The order of the low levels of Li₂H₂⁶⁺ (triangle with a tail, R = 1.25 bohr)

Two electrons move in the continuum around fixed nuclei: Li(1), Li(2) and H(1) form an equilateral triangle of side R, and H(2) is a distance R beyond H(1), on the line from the triangle's centre, where R = 1.25. In atomic units Ĥ = h₁ + h₂ + 1/r₁₂, with h = −∇²/2 − 3/r_Li(1) − 3/r_Li(2) − 1/r_H(1) − 1/r_H(2). Energies omit the nuclear repulsion, 1/1.25 + 2·3/1.25 + 9/1.25 + 2·3/2.4148 ≈ 15.285. The point group is C2v, with Li(1) at (0, 0.63, −0.43), Li(2) at (0, −0.63, −0.43), H(1) at (0, 0, 0.66) and H(2) at (0, 0, 1.91). Levels are numbered 1¹A₁, 2¹A₁, … in each sector. How much of their order can be proved?

Bounds are rounded outwards (lower ones down, upper ones up). Gaps come from the printed numbers.

The states of h below −1.58 are counted by the eigenvalues above 1 of its Birman–Schwinger kernel. Expanding that in 2024 Sturmians, with a bound on the rest, shows that eigenvalue number 29 is at most 0.962, so there are only 28: 12×a₁ + 7×b₂ + 6×b₁ + 3×a₂. Gaussian orbitals |i⟩ approximate those, and b₁ + 3×a₁ + 2×b₂ + a₂ more allow for correlation. Bounds on their residuals prove h ≥ Σ eᵢ|i⟩⟨i| − 1.58(1 − P), where P projects on all 35. These are the main ones used below, with their radius about the centre of charge, their mean inverse distance from each kind of centre (which shows where they sit) and their e:

orbital | √⟨r²⟩ | ⟨1/r_Li(1)⟩ | ⟨1/r_H(1)⟩ | ⟨1/r_H(2)⟩ | e
1a₁ | 0.836 | 1.87 | 0.89 | 0.43 | −8.663
1b₂ | 0.938 | 2.04 | 0.79 | 0.42 | −7.492
2a₁ | 1.09 | 0.90 | 1.60 | 0.70 | −5.109
1b₁ | 1.25 | 0.91 | 0.78 | 0.43 | −4.382
3a₁ | 1.7 | 0.77 | 0.67 | 0.60 | −3.723
4a₁ | 1.4 | 1.01 | 0.71 | 0.40 | −3.627
2b₂ | 1.6 | 0.76 | 0.82 | 0.55 | −3.387
5a₁ | 1.9 | 0.65 | 0.71 | 0.96 | −3.204

Without repulsion a configuration has its bare energy, the sum of its e. A state with an electron outside P is only known to lie above −8.663 − 1.58 = −10.243, a ceiling on every bound from these orbitals. Bazley's projection restores part of the repulsion: by Cauchy–Schwarz, 1/r₁₂ is at least the operator that is (Q r₁₂ Q)⁻¹ on a set Q of configurations and 0 elsewhere, so that replacement lowers every level. Here Q holds all 1225 products, and the true Ĥ in the same space gives upper bounds (24 s). Each gap is relative to the level's distance below the one-electron ion at −8.661.

level | leading configuration (uncertified) | its bare energy | lower | upper | gap
1¹A₁ | (1a₁)² 95% | −8.663 − 8.663 = −17.326 | −16.120 | −16.061 | 0.80%
1³B₂ | 1a₁ 1b₂ over 99% | −8.663 − 7.492 = −16.155 | −15.343 | −15.329 | 0.21%
1¹B₂ | 1a₁ 1b₂ 97% | −8.663 − 7.492 = −16.155 | −14.525 | −14.349 | 3.1%
2¹A₁ | (1b₂)² 90% | −7.492 − 7.492 = −14.984 | −13.713 | −13.590 | 2.5%
1³A₁ | 1a₁ 2a₁ 98% | −8.663 − 5.109 = −13.772 | −13.020 | −12.997 | 0.53%
3¹A₁ | 1a₁ 2a₁ 92% | −8.663 − 5.109 = −13.772 | −12.898 | −12.827 | 1.7%
1³B₁ | 1a₁ 1b₁ 98% | −8.663 − 4.382 = −13.045 | −12.264 | −12.244 | 0.56%
1¹B₁ | 1a₁ 1b₁ 97% | −8.663 − 4.382 = −13.045 | −12.157 | −12.108 | 1.4%
2³B₂ | 1b₂ 2a₁ 96% | −7.492 − 5.109 = −12.601 | −11.865 | −11.842 | 0.72%
2¹B₂ | 1b₂ 2a₁ 87% | −7.492 − 5.109 = −12.601 | −11.842 | −11.809 | 1.0%
2³A₁ | 1a₁ 3a₁ 95% | −8.663 − 3.723 = −12.386 | −11.752 | −11.735 | 0.55%
4¹A₁ | 1a₁ 3a₁ 93% | −8.663 − 3.723 = −12.386 | −11.683 | −11.643 | 1.3%
3³A₁ | 1a₁ 4a₁ 91% | −8.663 − 3.627 = −12.290 | −11.533 | −11.495 | 1.3%
5¹A₁ | 1a₁ 4a₁ 73% | −8.663 − 3.627 = −12.290 | −11.439 | −11.359 | 3.0%
3³B₂ | 1a₁ 2b₂ 94% | −8.663 − 3.387 = −12.050 | −11.421 | −11.400 | 0.77%
3¹B₂ | 1a₁ 2b₂ 83% | −8.663 − 3.387 = −12.050 | −11.359 | −11.305 | 2.0%
4³A₁ | 1a₁ 5a₁ 93% | −8.663 − 3.204 = −11.867 | −11.317 | −11.295 | 0.84%

The same calculation puts every other level at −11.278 or above, so exactly 9·1 + 8·3 = 33 states lie lower, counting each level's spin and spatial degeneracy. The proved order is 1¹A₁ < 1³B₂ < 1¹B₂ < 2¹A₁ < 1³A₁ < 3¹A₁ < 1³B₁ < 1¹B₁ < {2³B₂, 2¹B₂} < 2³A₁ < 4¹A₁ < 3³A₁ < {5¹A₁, 3³B₂, 3¹B₂, 4³A₁}, with chains of overlapping enclosures in braces. Within braces, 5¹A₁ lies below 4³A₁; 3³B₂ lies below 3¹B₂ and 4³A₁.

Separate Temple–Lehmann bounds with correlated Gaussians narrow 1¹A₁ to [−16.0659051, −16.0658824], 1³B₂ to [−15.3301069, −15.3300925] and 1¹B₂ to [−14.3653656, −14.3653377].

Where one configuration makes up at least half of both a triplet and a singlet of the same symmetry, the best of these enclosures test Hund's rule. The means are those of the pure configuration in each spin:

configuration | levels | ⟨r₁₂⟩ | ⟨1/r₁₂⟩ | singlet − triplet | lower level
1a₁ 1b₂ | 1³B₂, 1¹B₂ | 1.33, 0.704 | 0.834, 1.93 | [0.9647269, 0.9647692] | triplet
1a₁ 2a₁ | 1³A₁, 3¹A₁ | 1.44, 1.31 | 0.797, 0.984 | [0.099, 0.193] | triplet
1a₁ 1b₁ | 1³B₁, 1¹B₁ | 1.40, 1.26 | 0.828, 1.01 | [0.087, 0.156] | triplet
1b₂ 2a₁ | 2³B₂, 2¹B₂ | 1.46, 1.43 | 0.788, 0.889 | [0.000, 0.056] | undecided
1a₁ 3a₁ | 2³A₁, 4¹A₁ | 1.74, 1.69 | 0.679, 0.794 | [0.052, 0.109] | triplet
1a₁ 4a₁ | 3³A₁, 5¹A₁ | 1.45, 1.39 | 0.838, 1.04 | [0.056, 0.174] | triplet
1a₁ 2b₂ | 3³B₂, 3¹B₂ | 1.76, 1.75 | 0.673, 0.748 | [0.041, 0.116] | triplet